Rotational levels of ²⁰⁸Pb³⁵Cl⁺ up to J = 80

For the ¹Σ⁺ state of ²⁰⁸Pb³⁵Cl⁺, let ρ = r/(2.358 Å) > 0 be the scaled bond length and z = 1 − 1/ρ. At rotational quantum number J, in cm⁻¹,

H_J = 0.1013(−d²/dρ² + J(J + 1)/ρ²) + V, V = 376200z² − 426000z³ − 437000z⁴ − 1455000z⁵ + 27000000z⁶.

The constant B = 0.1013 belongs to the reduced mass 29.936 u. V was fitted to CCSD(T)/def2-TZVPP energies from 2.16 to 2.68 Å (rms error 1 cm⁻¹ about its unrounded minimum) and made to keep a single well outside that range; the rounded numbers define H_J.

Bound the lowest eigenvalue E(J) for J ≤ 80, and the rotational constant B₀ = 0.1013⟨1/ρ²⟩ of the J = 0 state. All claims are about this model, not about experiment.

Bounds, including the coefficients of linear ones, the range of B₀'s percentage change and any figure marked "at least", are rounded outwards (lower ones down, upper ones up). Gaps and percentages come from the printed numbers.

By Sturm's theorem V ≥ 304680z² for all z < 1. The right side is Kratzer's potential, 304680/ρ² − 609360/ρ + 304680. Its 1/ρ² term joins the centrifugal one, leaving a Coulomb problem at any J. With g = 304680/0.1013 = 3007699.90 and n = ½ + √(g + (J + ½)²),

E(J) ≥ 304680·(1 − g/n²).

At J = 0, n = 1734.772225 and E ≥ 175.6; at J = 80, n = 1736.639439 and E ≥ 830.0. The curve 306000(z − 0.0005)² − 1, also under V and with its own g = 3020730.50, gives a lower bound β on the next level when n is raised by 1.

Trial functions ρ^p exp(−bρ) have rational moments. For J = 0 take p = 1924.85 and b = 1923, so that (3849.7 − k)⟨zᵏ⁺¹⟩ = (3.7 − 2k)⟨zᵏ⟩ + k⟨zᵏ⁻¹⟩ and ⟨z⟩ = 0.000961, ⟨z²⟩ = 0.000260253, ⟨z³⟩ = 4.793×10⁻⁷, ⟨z⁴⟩ = 2.03×10⁻⁷, ⟨z⁵⟩ = 2.72×10⁻¹⁰ and ⟨z⁶⟩ = 2.63×10⁻¹⁰. The kinetic energy is 0.1013·1923²/3848.7 = 97.3316 and ⟨V⟩ = 97.9070 − 0.2042 − 0.0886 − 0.0004 + 0.0071. The sum ε, rounded up below, is an upper bound, and with the variance σ² Temple's lower bound is ε − σ²/(β − ε).

J | Kratzer's bound | p | b | ε | σ² | β | Temple's bound
0 | 175.6 | 1924.85 | 1923 | 194.953 | 19.4 | 526 | 194.893
20 | 218.1 | 1925.1 | 1923 | 237.423 | 19.4 | 568.3 | 237.364
40 | 341.5 | 1922.7 | 1920 | 360.735 | 19.6 | 691.4 | 360.675
60 | 545.6 | 1923.75 | 1920 | 564.728 | 19.4 | 894.9 | 564.668
80 | 830.0 | 1921.2 | 1916 | 849.136 | 19.5 | 1178.6 | 849.076

At J = 80 the gap between the bounds, relative to the rotational energy 654.2, is 2.9% with Kratzer's curve (200 ms) and 0.0092% with Temple's (80 ms, given β). Mixing in the powers ρ^(p−2) to ρ^(p+2) gives [849.119145, 849.119158], or 2.0×10⁻⁶% (4 ms, given β, p and b), and with ρ^(p−4) to ρ^(p+4) the gap is 1.5×10⁻⁷% (6 ms). Those nine functions give 194.935974 ≤ E(0) ≤ 194.935975, 237.406291 ≤ E(20) ≤ 237.406292, 360.717781 ≤ E(40) ≤ 360.717782, 564.710420 ≤ E(60) ≤ 564.710421 and 849.119155 ≤ E(80) ≤ 849.119156.

H_J is linear in λ = J(J + 1), so E is a minimum of linear functions and concave in λ. It lies above the chord from λ = 0 to 6480, and below the line given by the J = 0 trial function, whose ⟨1/ρ²⟩ is 3846²/(3849.7·3848.7). For all 81 values of J at once,

194.935 + 0.100954λ ≤ E(J) ≤ 194.953 + 0.101132λ.

At J = 40 (λ = 1640) this reads 360.49956 ≤ E ≤ 360.80948. The chord loses 0.22 there, against 19 for Kratzer's curve.

B₀ is the slope at λ = 0, so it lies between the slopes of the chords on either side. The operator is just as well defined for the unphysical λ = ±¼. Thirteen functions give E ≥ 194.9106917832 at λ = −¼, E ≤ 194.9359746039 at 0 and E ≥ 194.9612574210 at ¼, so 0.101131268 ≤ B₀ ≤ 0.101131283. Zero-point motion thus changes the rotational constant of ²⁰⁸Pb³⁵Cl⁺ by −0.1666% to −0.1665%. Dunham's first-order estimate, with ω = 2√(0.1013·376200) and a₁ = −426000/376200 − 2, is B + 3B²(1 + a₁)/ω = 0.101131864, too high by at least 5.8×10⁻⁷.

Concavity also makes the rigid rotor E(0) + B₀λ an upper bound. Its certified excess, beside the usual centrifugal estimate (0.1013²/376200)λ², is:

J | excess | estimate
20 | [0.0048145, 0.0048229] | 0.00481170
40 | [0.073471, 0.073499] | 0.073365
60 | [0.365993, 0.366051] | 0.365395
80 | [1.14743, 1.14754] | 1.14538

At J = 80 the estimate is too low by at least 0.0020.

Gaps and ratios use the printed bounds unless stated. Intermediate decimals and uncertified values are each rounded from full precision.